# Completing a square for each off-diagonal term: one C–S π bond and one lone pair of thioformaldehyde with its C–H3 and C–H4 bonds stretched to 2.25 Å

Thioformaldehyde (CH₂S, SMILES C=S), with its C–H3 and C–H4 bonds stretched from 1.08 to 2.25 Å. Bond lengths in Å: C–S 1.60. We keep 4 electrons in 3 localized RHF/cc-pVDZ orbitals, and freeze the other 20. Filled in the mean field: 1 = s(S), 2 = π(C–S). Empty: 3 = π*(C–S).

H = Σ h_pq E_pq + ½ Σ (pq|rs) (E_pq E_rs − δ_qr E_ps), where E_pq = a†_p↑ a_q↑ + a†_p↓ a_q↓. It is defined by these rounded integrals, in units of 10 millihartree, with h_pq = h_qp and (pq|rs) = (qp|rs) = (rs|pq). Any others are zero.
h11 = −211, h22 = −163, h33 = −98, h23 = 20
(11|11) = 57, (11|22) = 42, (11|33) = 27, (22|22) = 43, (22|33) = 32, (33|33) = 44
(12|12) = 7, (13|13) = 2, (23|23) = 6
(11|23) = −9, (22|23) = −5, (33|23) = 6
(12|13) = −4

Proved bounds are rounded outwards, the gaps between them come from the printed numbers, and a number after “at most” is rounded up. Means, estimates and other approximate numbers below are rounded one at a time, so a list of them can miss its exact total in the last digit, and one that shows as zero may just be small. The bounds and gains that are used to compare choices come from unrounded coefficients, so a proof with rounded ones can differ from them. Choices that are combined are tuned again together, so their gains do not simply add.

The aim is to bound the lowest energy E with two up and two down electrons from below, by using the Cauchy–Schwarz inequality to trade every term that moves electrons for terms that only count them.

## A trial state

H is small enough to diagonalize numerically, so we use the ground state and its energy to choose a short trial state, allowing up to nine configurations and 30 determinants in all. For an upper bound, mix these configurations, where |220⟩ means a†_1↑ a†_1↓ a†_2↑ a†_2↓ acting on the vacuum, and so on:
φ1 = |220⟩
φ2 = |202⟩
The determinant |220⟩ has the energy −2·211 − 2·163 + 57 + 43 + 4·42 − 2·7 = −494. By the Slater–Condon rules, the lower triangle of ⟨φi|H + 494|φj⟩ is
φ1: 0
φ2: 6, 81
Take ψ = 50 φ1 − 4 φ2. Then ⟨ψ|H + 494|ψ⟩ = −1104 and ⟨ψ|ψ⟩ = 2516, so E ≤ −494 − 1104/2516 ≤ −494.43.

## The terms to pay for

Write a1 = a_1↑ and b1 = a_1↓, x1 = a1†a1 and y1 = b1†b1 for their occupations, x1′ = 1 − x1, and so on. Let D be the part of H that is diagonal in these occupations. The ground state can be taken even or odd under reversing all spins. Then a term and its mirror image have the same mean, so we add their coefficients, and we average over each determinant and its mirror image. Measured from −494, D has the values
|220⟩ 0, |2↑↓⟩ 29, |↑2↓⟩ 64, |202⟩ 81, |↑↓2⟩ 120, |022⟩ 175

The amplitude of a single hop can depend on the other occupations. Wherever the hop can act, we can rewrite it by using x + x′ = 1 and the fixed numbers of electrons: the x′ add up to 1 and the y′ add up to 1. We choose the form whose pieces will be cheapest, which usually means factors that are rarely 1 in ψ:
a3†a2: 40 − 10 x1 − 18 y1 − 10 y2 + 12 y3 becomes 32 y1′ + 24 y2′ + 2 y3′

The rest of H is then Σ t (X + X†), with these terms.

| term | X | t | 2t ⟨X⟩ in ψ |
| --- | --- | --- | --- |
| 1 | a1†b2†b1a2 | 7 | 0.00 |
| 2 | a1†b3†b1a2 | −8 | 0.00 |
| 3 | a1†b3†b1a3 | 2 | 0.00 |
| 4 | a2†b2†b1a1 | 7 | 0.00 |
| 5 | a2†b3†b1a1 | −8 | 0.00 |
| 6 | a2†b3†b2a3 | 6 | 0.00 |
| 7 | a3†b3†b1a1 | 2 | 0.00 |
| 8 | a3†b3†b2a2 | 6 | −0.95 |
| 9 | y1′a3†a2 | 32 | 0.00 |
| 10 | y2′a3†a2 | 24 | 0.00 |
| 11 | y3′a3†a2 | 2 | 0.00 |

## Choosing how to factor each term

If X = ±A†B, and α and β are positive with αβ ≥ t², then
α A†A + β B†B + t (X + X†) = (αA ± tB)†(αA ± tB)/α + (β − t²/α) B†B ≥ 0.
So the term can be traded for −α A†A − β B†B, which is diagonal. In a state where these two have the means p and q, the best ratio is α/β = q/p, and the trade costs 2|t| √(pq). We want the factoring with the smallest pq, among those with at most two fermion operators in each factor. To estimate p and q, use ψ, adding 0.001 to the probability of every determinant, without normalizing again, so that none is free.

Term 2, a1†b3†b1a2:
(b3a1)†(b1a2): ⟨x1y3⟩ ≈ 0.0104 and ⟨x2y1⟩ ≈ 0.9976, which costs about 1.63
−(b1†a1)†(b3†a2): ⟨x1y1′⟩ ≈ 0.002 and ⟨x2y3′⟩ ≈ 0.996, which costs about 0.71
(a2†a1)†(b3†b1): ⟨x1x2′⟩ ≈ 0.0094 and ⟨y1y3′⟩ ≈ 0.9966, which costs about 1.55
(b1†b3)†(a1†a2): ⟨y1′y3⟩ ≈ 0.003 and ⟨x1′x2⟩ ≈ 0.003, which costs about 0.05
−(a2†b3)†(a1†b1): ⟨x2′y3⟩ ≈ 0.0084 and ⟨x1′y1⟩ ≈ 0.0020, which costs about 0.07
(a2†b1†)†(a1†b3†): ⟨x2′y1′⟩ ≈ 0.001 and ⟨x1′y3′⟩ ≈ 0.001, which costs about 0.02
Take (a2†b1†)†(a1†b3†).

Term 8, a3†b3†b2a2:
(b3a3)†(b2a2): ⟨x3y3⟩ ≈ 0.0104 and ⟨x2y2⟩ ≈ 0.9976, which costs about 1.22
−(b2†a3)†(b3†a2): ⟨x3y2′⟩ ≈ 0.00836 and ⟨x2y3′⟩ ≈ 0.99564, which costs about 1.09
(a2†a3)†(b3†b2): ⟨x2′x3⟩ ≈ 0.0094 and ⟨y2y3′⟩ ≈ 0.9966, which costs about 1.16
(b2†b3)†(a3†a2): ⟨y2′y3⟩ ≈ 0.0094 and ⟨x2x3′⟩ ≈ 0.9966, which costs about 1.16
−(a2†b3)†(a3†b2): ⟨x2′y3⟩ ≈ 0.00836 and ⟨x3′y2⟩ ≈ 0.99564, which costs about 1.09
(a2†b2†)†(a3†b3†): ⟨x2′y2′⟩ ≈ 0.0074 and ⟨x3′y3′⟩ ≈ 0.9946, which costs about 1.03
Take (a2†b2†)†(a3†b3†).

Term 9, y1′a3†a2:
(b1†a3)†(b1†a2): ⟨x3y1′⟩ ≈ 0.002 and ⟨x2y1′⟩ ≈ 0.002, which costs about 0.13
−(a2†b1†)†(a3†b1†): ⟨x2′y1′⟩ ≈ 0.001 and ⟨x3′y1′⟩ ≈ 0.001, which costs about 0.06
(y1′)†(a3†a2): ⟨y1′⟩ ≈ 0.003 and ⟨x2x3′⟩ ≈ 0.997, which costs about 3.50
(a2†a3)†(y1′): ⟨x2′x3⟩ ≈ 0.0094 and ⟨y1′⟩ ≈ 0.0030, which costs about 0.34
Take −(a2†b1†)†(a3†b1†).

Term 10, y2′a3†a2:
(b2†a3)†(b2†a2): ⟨x3y2′⟩ ≈ 0.0084 and ⟨x2y2′⟩ ≈ 0.0020, which costs about 0.20
−(a2†b2†)†(a3†b2†): ⟨x2′y2′⟩ ≈ 0.007 and ⟨x3′y2′⟩ ≈ 0.001, which costs about 0.13
(y2′)†(a3†a2): ⟨y2′⟩ ≈ 0.00936 and ⟨x2x3′⟩ ≈ 0.99664, which costs about 4.64
(a2†a3)†(y2′): ⟨x2′x3⟩ ≈ 0.0094 and ⟨y2′⟩ ≈ 0.0094, which costs about 0.45
Take −(a2†b2†)†(a3†b2†).

## Balancing the squares

Factor the other terms by the same rule. The bound will be the lowest value of what is left of D, so no determinant may be lowered too far. Each proof is tuned with a small margin for rounding and a slight preference for small α and β, which can lower its bound a little. With the ratios that suit ψ, |2↑↓⟩ would be left at about −45.1. Shifting the ratios numerically, to make the lowest value as high as possible, gives these.

| term | t | X | α A†A | β B†B | slack in ψ |
| --- | --- | --- | --- | --- | --- |
| 1 | 7 | (a2†b1†)†(a1†b2†) | 7 x2′y1′ | 7 x1′y2′ | 0.00 |
| 2 | −8 | (a2†b1†)†(a1†b3†) | 8 x2′y1′ | 8 x1′y3′ | 0.00 |
| 3 | 2 | (a3†b1†)†(a1†b3†) | 2 x3′y1′ | 2 x1′y3′ | 0.00 |
| 4 | 7 | (a1†b1†)†(a2†b2†) | 36.3 x1′y1′ | 1.35 x2′y2′ | 0.01 |
| 5 | −8 | (a1†b1†)†(a2†b3†) | 39.1 x1′y1′ | 1.64 x2′y3′ | 0.00 |
| 6 | 6 | (a3†b2†)†(a2†b3†) | 6 x3′y2′ | 6 x2′y3′ | 0.00 |
| 7 | 2 | (a1†b1†)†(a3†b3†) | 99 x1′y1′ | 0.05 x3′y3′ | 0.05 |
| 8 | 6 | (a2†b2†)†(a3†b3†) | 57 x2′y2′ | 0.64 x3′y3′ | 0.04 |
| 9 | 32 | −(a2†b1†)†(a3†b1†) | 32 x2′y1′ | 32 x3′y1′ | 0.00 |
| 10 | 24 | −(a2†b2†)†(a3†b2†) | 22.68 x2′y2′ | 25.4 x3′y2′ | 0.14 |
| 11 | 2 | −(a2†b3†)†(a3†b3†) | 20 x2′y3′ | 0.2 x3′y3′ | 0.20 |

What is left of D is
|220⟩ −0.89, |2↑↓⟩ −0.52, |↑2↓⟩ 42, |202⟩ −0.03, |↑↓2⟩ 93, |022⟩ 0.6
Its lowest value gives E ≥ −494 − 0.89 = −494.89. That is at most 0.46 below the upper bound. The slacks in the table account for 0.44, and determinants that are left above the lowest for 0.01. Rounding accounts for the remaining 0.01.

## Looking for better squares

No ratios can do much better with these squares, because they can't rule out a mixture of determinants with about these probabilities, each including its mirror image, in which the terms lower the energy by as much as the squares allow:
|220⟩ 0.971, |2↑↓⟩ 0.018, |202⟩ 0.010, |022⟩ 0.00039
These are rounded, and any under 0.000001 are left out, so they may not add up to exactly 1.

A new square can help only if it rules that mixture out.
- Another factoring can help only if its pq is smaller for the mixture.
- Putting 1 = a†a + aa† between A† and B, for any spin orbital, gives factors with one more fermion operator, which lower fewer determinants.
- A square of two products lets its term lower the energy, whatever its sign in ψ. If the term doesn't really lower the energy, add a third product that cancels the other two on ψ. Its cross terms change other terms' coefficients.

For each term, we scan all the other factorings, and all the ways to insert 1 just once in its present factoring, to find which cost least for the mixture. We also scan the terms' factors for a third product that cancels well. The candidates are the most promising few of each kind, judged by their costs and by the terms' signs in ψ.

With the best unrounded ratios, the squares so far give about −494.86. Here are the candidates that the scan picks, with costs from the unrounded probabilities, and each with the rise from that when all the ratios are balanced again (computed, not proved).
1. Factor some of term 1 as −(b1†a1)†(b2†a2). Its cost for the mixture goes from 0.00 to 0.00. Rise: 0.00.
2. Factor some of term 3 as −(b1†a1)†(b3†a3). Its cost for the mixture goes from 0.00 to 0.00. Rise: 0.00.
3. Square a1†b1† + a2†b2† + 0.08 a3†b3† for term 4. That term's full cost for the mixture is 0.03, and it contributes 0.00 in ψ. Rise: 0.04.
4. Square a2†b2† − a3†b2† + 0.08 a3†b3† for term 10. That term's full cost for the mixture is 0.47, and it contributes 0.00 in ψ. Rise: 0.38.
We add them in turn, largest rise first, and keep up to four that each gain more than 0.03 plus 6% of the gap to the upper bound, both alone and on top of those already kept. If together they close less than 15% of that gap, we keep none.
Take candidate 4, for a bound of about −494.48.

We scan again, and try three candidates, but none adds enough to keep. The best would raise the bound by about 0.02 (computed, not proved).

## The improved proof

With |A|² = A†A, subtract
25|a2†b2† − a3†b2† + 0.08 a3†b3†|², which takes 25 x2′y2′ + 25 x3′y2′ + 0.16 x3′y3′ from D
That leaves t = 4 for term 8, t = −1 for term 10 and t = 0 for term 11.

| term | t | X | α A†A | β B†B | slack in ψ |
| --- | --- | --- | --- | --- | --- |
| 1 | 7 | (a2†b1†)†(a1†b2†) | 7 x2′y1′ | 7 x1′y2′ | 0.00 |
| 2 | −8 | (a2†b1†)†(a1†b3†) | 8 x2′y1′ | 8 x1′y3′ | 0.00 |
| 3 | 2 | (a3†b1†)†(a1†b3†) | 2 x3′y1′ | 2 x1′y3′ | 0.00 |
| 4 | 7 | (a1†b1†)†(a2†b2†) | 34.5 x1′y1′ | 1.43 x2′y2′ | 0.01 |
| 5 | −8 | (a1†b1†)†(a2†b3†) | 5.43 x1′y1′ | 11.8 x2′y3′ | 0.00 |
| 6 | 6 | (a3†b2†)†(a2†b3†) | 6 x3′y2′ | 6 x2′y3′ | 0.00 |
| 7 | 2 | (a1†b1†)†(a3†b3†) | 134 x1′y1′ | 0.03 x3′y3′ | 0.03 |
| 8 | 4 | (a2†b2†)†(a3†b3†) | 54 x2′y2′ | 0.3 x3′y3′ | 0.01 |
| 9 | 32 | −(a2†b1†)†(a3†b1†) | 32 x2′y1′ | 32 x3′y1′ | 0.00 |
| 10 | −1 | −(a2†b2†)†(a3†b2†) | 0.14 x2′y2′ | 7.2 x3′y2′ | 0.00 |

What is left of D is
|220⟩ −0.49, |2↑↓⟩ 1, |↑2↓⟩ 42, |202⟩ 0.43, |↑↓2⟩ 93, |022⟩ 1.07
Its lowest value gives E ≥ −494 − 0.49 = −494.49. That is at most 0.06 below the upper bound. The slacks in the table account for 0.05, the squares of three products for 0.00, and determinants that are left above the lowest for 0.01.

## Result

So −494.49 ≤ E ≤ −494.43 is proved for this Hamiltonian. The window is 0.06 wide (about 0.60 millihartree), against the 0.43 by which the upper bound lies below the lowest determinant. Diagonalizing in floating point gives E ≈ −494.46, which isn't part of the proof.

# The same method for the π electrons of the acetaldehyde enolate with its C2–H6 bond stretched to 1.60 Å

The acetaldehyde enolate (C₂H₃O⁻, SMILES C=C[O-], with its heavy atoms numbered from the left), with its C2–H6 bond stretched from 1.14 to 1.60 Å. Bond lengths in Å: C1–C2 1.35; C2–O 1.26. We keep 4 electrons in 3 localized RHF/cc-pVDZ orbitals, and freeze the other 20. Filled in the mean field: 1 = π(C2–O), 2 = π(C1–C2). Empty: 3 = π*(C1–C2–O). Only the repulsion integrals that round to at least 30 millihartree in size are kept, and the mean field of the others is included in h.

H = Σ h_pq E_pq + ½ Σ (pq|rs) (E_pq E_rs − δ_qr E_ps), where E_pq = a†_p↑ a_q↑ + a†_p↓ a_q↓. It is defined by these rounded integrals, in units of 10 millihartree, with h_pq = h_qp and (pq|rs) = (qp|rs) = (rs|pq). Any others are zero.
h11 = −144, h22 = −114, h33 = −94, h12 = −9, h13 = −4, h23 = 11
(11|11) = 66, (11|22) = 27, (11|33) = 41, (22|22) = 46, (22|33) = 42, (33|33) = 50
(13|13) = 8, (23|23) = 10
(11|13) = 12, (11|23) = −7, (22|13) = −5, (22|23) = 4, (33|13) = −3, (33|23) = −5
(12|23) = −3

The aim is to bound the lowest energy E with two up and two down electrons from below, by using the Cauchy–Schwarz inequality to trade every term that moves electrons for terms that only count them.

## A trial state

H is small enough to diagonalize numerically, so we use the ground state and its energy to choose a short trial state, allowing up to nine configurations and 30 determinants in all. For an upper bound, mix these configurations, where |2↑↓⟩ means a†_1↑ a†_1↓ a†_2↑ a†_3↓ acting on the vacuum, and so on:
φ1 = |220⟩
φ2 = |202⟩
φ3 = |022⟩
φ4 = |2↑↓⟩ − |2↓↑⟩
φ5 = |↑↓2⟩ − |↓↑2⟩
φ6 = |↑2↓⟩ − |↓2↑⟩
The determinant |220⟩ has the energy −2·144 − 2·114 + 66 + 46 + 4·27 = −296. By the Slater–Condon rules, the lower triangle of ⟨φi|H + 296|φj⟩ is
φ1: 0
φ2: 10, 84
φ3: 8, 0, 124
φ4: 2, −16, 0, 92
φ5: 0, −18, −18, −12, 150
φ6: 2, 6, −28, 18, −6, 106
Take ψ = 100 φ1 − 13 φ2 − 7 φ3 − 4 φ4 − 3 φ5 − 2 φ6. Then ⟨ψ|H + 296|ψ⟩ = −20450 and ⟨ψ|ψ⟩ = 10276, so E ≤ −296 − 20450/10276 ≤ −297.99.

## The terms to pay for

The ground state can be taken even or odd under reversing all spins. Then a term and its mirror image have the same mean, so we add their coefficients, and we average over each determinant and its mirror image. Measured from −296, D has the values
|220⟩ 0, |2↑↓⟩ 36, |↑2↓⟩ 45, |↑↓2⟩ 75, |202⟩ 84, |022⟩ 124

The amplitude of a single hop can depend on the other occupations. Wherever the hop can act, we can rewrite it by using x + x′ = 1 and the fixed numbers of electrons: the x′ add up to 1 and the y′ add up to 1. We choose the form whose pieces will be cheapest, which usually means factors that are rarely 1 in ψ:
a2†a1: −18 becomes −18 y1′ − 18 y2′ − 18 y3′
a3†a1: −8 + 24 y1 − 4 x2 − 10 y2 − 6 y3 becomes −28 y1′ + 6 y2′ + 2 y3′
a3†a2: 22 − 14 x1 − 14 y1 + 8 y2 − 10 y3 becomes 6 y1′ − 16 y2′ + 2 y3′

The rest of H is then Σ t (X + X†), with these terms.

| term | X | t | 2t ⟨X⟩ in ψ |
| --- | --- | --- | --- |
| 1 | a1†b3†b2a2 | −6 | 0.03 |
| 2 | a1†b3†b1a3 | 8 | 0.01 |
| 3 | a2†b3†b2a1 | −6 | −0.01 |
| 4 | a2†b3†b2a3 | 10 | 0.03 |
| 5 | a3†b3†b1a1 | 8 | −1.09 |
| 6 | a3†b3†b2a2 | 10 | −2.53 |
| 7 | y1′a2†a1 | −18 | −0.07 |
| 8 | y2′a2†a1 | −18 | −0.14 |
| 9 | y3′a2†a1 | −18 | 0.03 |
| 10 | y1′a3†a1 | −28 | −0.08 |
| 11 | y2′a3†a1 | 6 | −0.01 |
| 12 | y3′a3†a1 | 2 | −0.08 |
| 13 | y1′a3†a2 | 6 | −0.01 |
| 14 | y2′a3†a2 | −16 | −0.16 |
| 15 | y3′a3†a2 | 2 | −0.16 |

## Choosing how to factor each term

Term 4, a2†b3†b2a3:
(b3a2)†(b2a3): ⟨x2y3⟩ ≈ 0.0116 and ⟨x3y2⟩ ≈ 0.0116, which costs about 0.23
−(b2†a2)†(b3†a3): ⟨x2y2′⟩ ≈ 0.004 and ⟨x3y3′⟩ ≈ 0.004, which costs about 0.08
(a3†a2)†(b3†b2): ⟨x2x3′⟩ ≈ 0.978 and ⟨y2y3′⟩ ≈ 0.978, which costs about 19.56
(b2†b3)†(a2†a3): ⟨y2′y3⟩ ≈ 0.022 and ⟨x2′x3⟩ ≈ 0.022, which costs about 0.44
−(a3†b3)†(a2†b2): ⟨x3′y3⟩ ≈ 0.004 and ⟨x2′y2⟩ ≈ 0.004, which costs about 0.08
(a3†b2†)†(a2†b3†): ⟨x3′y2′⟩ ≈ 0.0026 and ⟨x2′y3′⟩ ≈ 0.0026, which costs about 0.05
Take (a3†b2†)†(a2†b3†).

Term 5, a3†b3†b1a1:
(b3a3)†(b1a1): ⟨x3y3⟩ ≈ 0.0270 and ⟨x1y1⟩ ≈ 0.9967, which costs about 2.62
−(b1†a3)†(b3†a1): ⟨x3y1′⟩ ≈ 0.0076 and ⟨x1y3′⟩ ≈ 0.9767, which costs about 1.38
(a1†a3)†(b3†b1): ⟨x1′x3⟩ ≈ 0.009 and ⟨y1y3′⟩ ≈ 0.978, which costs about 1.50
(b1†b3)†(a3†a1): ⟨y1′y3⟩ ≈ 0.009 and ⟨x1x3′⟩ ≈ 0.978, which costs about 1.50
−(a1†b3)†(a3†b1): ⟨x1′y3⟩ ≈ 0.0076 and ⟨x3′y1⟩ ≈ 0.9767, which costs about 1.38
(a1†b1†)†(a3†b3†): ⟨x1′y1′⟩ ≈ 0.0058 and ⟨x3′y3′⟩ ≈ 0.9741, which costs about 1.20
Take (a1†b1†)†(a3†b3†).

Term 6, a3†b3†b2a2:
(b3a3)†(b2a2): ⟨x3y3⟩ ≈ 0.027 and ⟨x2y2⟩ ≈ 0.983, which costs about 3.26
−(b2†a3)†(b3†a2): ⟨x3y2′⟩ ≈ 0.01932 and ⟨x2y3′⟩ ≈ 0.97553, which costs about 2.75
(a2†a3)†(b3†b2): ⟨x2′x3⟩ ≈ 0.022 and ⟨y2y3′⟩ ≈ 0.978, which costs about 2.93
(b2†b3)†(a3†a2): ⟨y2′y3⟩ ≈ 0.022 and ⟨x2x3′⟩ ≈ 0.978, which costs about 2.93
−(a2†b3)†(a3†b2): ⟨x2′y3⟩ ≈ 0.01932 and ⟨x3′y2⟩ ≈ 0.97553, which costs about 2.75
(a2†b2†)†(a3†b3†): ⟨x2′y2′⟩ ≈ 0.01745 and ⟨x3′y3′⟩ ≈ 0.97414, which costs about 2.61
Take (a2†b2†)†(a3†b3†).

Term 9, y3′a2†a1:
(b3†a2)†(b3†a1): ⟨x2y3′⟩ ≈ 0.9755 and ⟨x1y3′⟩ ≈ 0.9767, which costs about 35.14
−(a1†b3†)†(a2†b3†): ⟨x1′y3′⟩ ≈ 0.0014 and ⟨x2′y3′⟩ ≈ 0.0026, which costs about 0.07
(y3′)†(a2†a1): ⟨y3′⟩ ≈ 0.9781 and ⟨x1x2′⟩ ≈ 0.0219, which costs about 5.27
(a1†a2)†(y3′): ⟨x1′x2⟩ ≈ 0.009 and ⟨y3′⟩ ≈ 0.978, which costs about 3.38
Take −(a1†b3†)†(a2†b3†).

Term 10, y1′a3†a1:
(b1†a3)†(b1†a1): ⟨x3y1′⟩ ≈ 0.0076 and ⟨x1y1′⟩ ≈ 0.0033, which costs about 0.28
−(a1†b1†)†(a3†b1†): ⟨x1′y1′⟩ ≈ 0.0058 and ⟨x3′y1′⟩ ≈ 0.0014, which costs about 0.16
(y1′)†(a3†a1): ⟨y1′⟩ ≈ 0.00903 and ⟨x1x3′⟩ ≈ 0.97809, which costs about 5.26
(a1†a3)†(y1′): ⟨x1′x3⟩ ≈ 0.00903 and ⟨y1′⟩ ≈ 0.00903, which costs about 0.51
Take −(a1†b1†)†(a3†b1†).

## Balancing the squares

Factor the other terms by the same rule. With the ratios that suit ψ, |↑2↓⟩ would be left at about −44.3. Shifting the ratios numerically, to make the lowest value as high as possible, gives these.

| term | t | X | α A†A | β B†B | slack in ψ |
| --- | --- | --- | --- | --- | --- |
| 1 | −6 | (a2†b2†)†(a1†b3†) | 3.89 x2′y2′ | 9.26 x1′y3′ | 0.10 |
| 2 | 8 | (a3†b1†)†(a1†b3†) | 8 x3′y1′ | 8 x1′y3′ | 0.01 |
| 3 | −6 | (a1†b2†)†(a2†b3†) | 17 x1′y2′ | 2.12 x2′y3′ | 0.00 |
| 4 | 10 | (a3†b2†)†(a2†b3†) | 10 x3′y2′ | 10 x2′y3′ | 0.06 |
| 5 | 8 | (a1†b1†)†(a3†b3†) | 87 x1′y1′ | 0.74 x3′y3′ | 0.05 |
| 6 | 10 | (a2†b2†)†(a3†b3†) | 65.3 x2′y2′ | 1.54 x3′y3′ | 0.04 |
| 7 | −18 | −(a1†b1†)†(a2†b1†) | 8.17 x1′y1′ | 39.7 x2′y1′ | 0.00 |
| 8 | −18 | −(a1†b2†)†(a2†b2†) | 66.6 x1′y2′ | 4.87 x2′y2′ | 0.00 |
| 9 | −18 | −(a1†b3†)†(a2†b3†) | 21.3 x1′y3′ | 15.22 x2′y3′ | 0.06 |
| 10 | −28 | −(a1†b1†)†(a3†b1†) | 30.4 x1′y1′ | 25.79 x3′y1′ | 0.08 |
| 11 | 6 | −(a1†b2†)†(a3†b2†) | 17 x1′y2′ | 2.12 x3′y2′ | 0.00 |
| 12 | 2 | −(a1†b3†)†(a3†b3†) | 20 x1′y3′ | 0.2 x3′y3′ | 0.12 |
| 13 | 6 | −(a2†b1†)†(a3†b1†) | 14.3 x2′y1′ | 2.52 x3′y1′ | 0.01 |
| 14 | −16 | −(a2†b2†)†(a3†b2†) | 12.31 x2′y2′ | 20.8 x3′y2′ | 0.07 |
| 15 | 2 | −(a2†b3†)†(a3†b3†) | 17 x2′y3′ | 0.24 x3′y3′ | 0.10 |

What is left of D is
|220⟩ −2.72, |2↑↓⟩ −2.63, |↑2↓⟩ −2.435, |↑↓2⟩ −2.3, |202⟩ −2.37, |022⟩ −1.57
Its lowest value gives E ≥ −296 − 2.72 = −298.72. That is at most 0.73 below the upper bound. The slacks in the table account for 0.70, and determinants that are left above the lowest for 0.01. Rounding accounts for the remaining 0.02.

## Looking for better squares

No ratios can do much better with these squares, because they can't rule out a mixture of determinants with about these probabilities, each including its mirror image, in which the terms lower the energy by as much as the squares allow:
|220⟩ 0.925, |2↑↓⟩ 0.025, |↑2↓⟩ 0.018, |↑↓2⟩ 0.0031, |202⟩ 0.021, |022⟩ 0.0076
These are rounded, and any under 0.000001 are left out, so they may not add up to exactly 1.

With the best unrounded ratios, the squares so far give about −298.68. Here are the candidates that the scan picks, with costs from the unrounded probabilities, and each with the rise from that when all the ratios are balanced again (computed, not proved).
1. Factor some of term 1 as −(a2†b3)†(a1†b2). Its cost for the mixture goes from 0.17 to 0.23. Rise: 0.00.
2. Square a3†b2† + a2†b3† − 2.7 a1†b2† for term 4. That term's full cost for the mixture is 0.25, and it contributes 0.03 in ψ. Rise: 0.07.
3. Square a1†b3† + a2†b3† − 2 a1†b2† for term 9. That term's full cost for the mixture is 0.38, and it contributes 0.03 in ψ. Rise: 0.07.
4. Factor some of term 14 as (b2†a3)†(b2†a2). Its cost for the mixture goes from 0.53 to 0.58. Rise: 0.00.
5. Square a2†b2† + a3†b2† + 2.3 a2†b3† for term 14. That term's full cost for the mixture is 0.53, and it contributes −0.16 in ψ. Rise: 0.24.
Take candidate 5, for a bound of about −298.44.

What can't be ruled out now is a mixture of determinants with about these probabilities, each including its mirror image, in which the terms lower the energy by as much as the squares allow:
|220⟩ 0.943, |2↑↓⟩ 0.014, |↑2↓⟩ 0.015, |↑↓2⟩ 0.0025, |202⟩ 0.018, |022⟩ 0.0074
These are rounded, and any under 0.000001 are left out, so they may not add up to exactly 1.

With the best unrounded ratios, the squares so far give about −298.44. Here are the candidates that the scan picks, with costs from the unrounded probabilities, and each with the rise from that when all the ratios are balanced again (computed, not proved).
1. Square a2†b2† − a1†b3† + 0.15 a3†b3† for term 1. That term's full cost for the mixture is 0.14, and it contributes 0.03 in ψ. Rise: 0.22.
2. Factor some of term 2 as −(b1†a1)†(b3†a3). Its cost for the mixture goes from 0.12 to 0.18. Rise: 0.00.
3. Square a3†b2† + a2†b3† − 2.7 a1†b2† for term 4. That term's full cost for the mixture is 0.14, and it contributes 0.03 in ψ. Rise: 0.01.
4. Square a1†b3† + a2†b3† − 2 a1†b2† for term 9. That term's full cost for the mixture is 0.26, and it contributes 0.03 in ψ. Rise: 0.05.
5. Factor some of term 14 as (b2†a3)†(b2†a2). Its cost for the mixture goes from 0.36 to 0.40. Rise: 0.00.
Take candidate 1, for a bound of about −298.22.

We allow only two rounds, so we stop here.

## The improved proof

With |A|² = A†A, subtract
4.3|a2†b2† + a3†b2† + 2.3 a2†b3†|², which takes 4.3 x2′y2′ + 4.3 x3′y2′ + 22.747 x2′y3′ from D
6|a2†b2† − a1†b3† + 0.15 a3†b3†|², which takes 6 x2′y2′ + 6 x1′y3′ + 0.135 x3′y3′ from D
That leaves t = 0 for term 1, t = 0.11 for term 4, t = 9.1 for term 6, t = 1.1 for term 12 and t = −1.81 for term 14.

| term | t | X | α A†A | β B†B | slack in ψ |
| --- | --- | --- | --- | --- | --- |
| 2 | 8 | (a3†b1†)†(a1†b3†) | 8 x3′y1′ | 8 x1′y3′ | 0.01 |
| 3 | −6 | (a1†b2†)†(a2†b3†) | 14 x1′y2′ | 2.58 x2′y3′ | 0.00 |
| 4 | 0.11 | (a3†b2†)†(a2†b3†) | 0.11 x3′y2′ | 0.11 x2′y3′ | 0.00 |
| 5 | 8 | (a1†b1†)†(a3†b3†) | 95 x1′y1′ | 0.68 x3′y3′ | 0.02 |
| 6 | 9.1 | (a2†b2†)†(a3†b3†) | 69.8 x2′y2′ | 1.19 x3′y3′ | 0.00 |
| 7 | −18 | −(a1†b1†)†(a2†b1†) | 7.3 x1′y1′ | 44.4 x2′y1′ | 0.00 |
| 8 | −18 | −(a1†b2†)†(a2†b2†) | 68.8 x1′y2′ | 4.71 x2′y2′ | 0.00 |
| 9 | −18 | −(a1†b3†)†(a2†b3†) | 20.3 x1′y3′ | 15.97 x2′y3′ | 0.06 |
| 10 | −28 | −(a1†b1†)†(a3†b1†) | 23.55 x1′y1′ | 33.3 x3′y1′ | 0.05 |
| 11 | 6 | −(a1†b2†)†(a3†b2†) | 14 x1′y2′ | 2.58 x3′y2′ | 0.00 |
| 12 | 1.1 | −(a1†b3†)†(a3†b3†) | 15 x1′y3′ | 0.09 x3′y3′ | 0.05 |
| 13 | 6 | −(a2†b1†)†(a3†b1†) | 12.4 x2′y1′ | 2.91 x3′y1′ | 0.00 |
| 14 | −1.81 | −(a2†b2†)†(a3†b2†) | 1.12 x2′y2′ | 2.94 x3′y2′ | 0.00 |
| 15 | 2 | −(a2†b3†)†(a3†b3†) | 25 x2′y3′ | 0.16 x3′y3′ | 0.04 |

What is left of D is
|220⟩ −2.255, |2↑↓⟩ −2.1685, |↑2↓⟩ −1.755, |↑↓2⟩ −1.8, |202⟩ −1.93, |022⟩ −1.85
Its lowest value gives E ≥ −296 − 2.255 = −298.255. That is at most 0.27 below the upper bound. The slacks in the table account for 0.23, the squares of three products for 0.00, and determinants that are left above the lowest for 0.01. Rounding accounts for the remaining 0.03.

## Result

So, rounding outwards, −298.26 ≤ E ≤ −297.99 is proved for this Hamiltonian. The window is 0.27 wide (about 2.7 millihartree), against the 1.99 by which the upper bound lies below the lowest determinant. Diagonalizing in floating point gives E ≈ −297.99, which isn't part of the proof.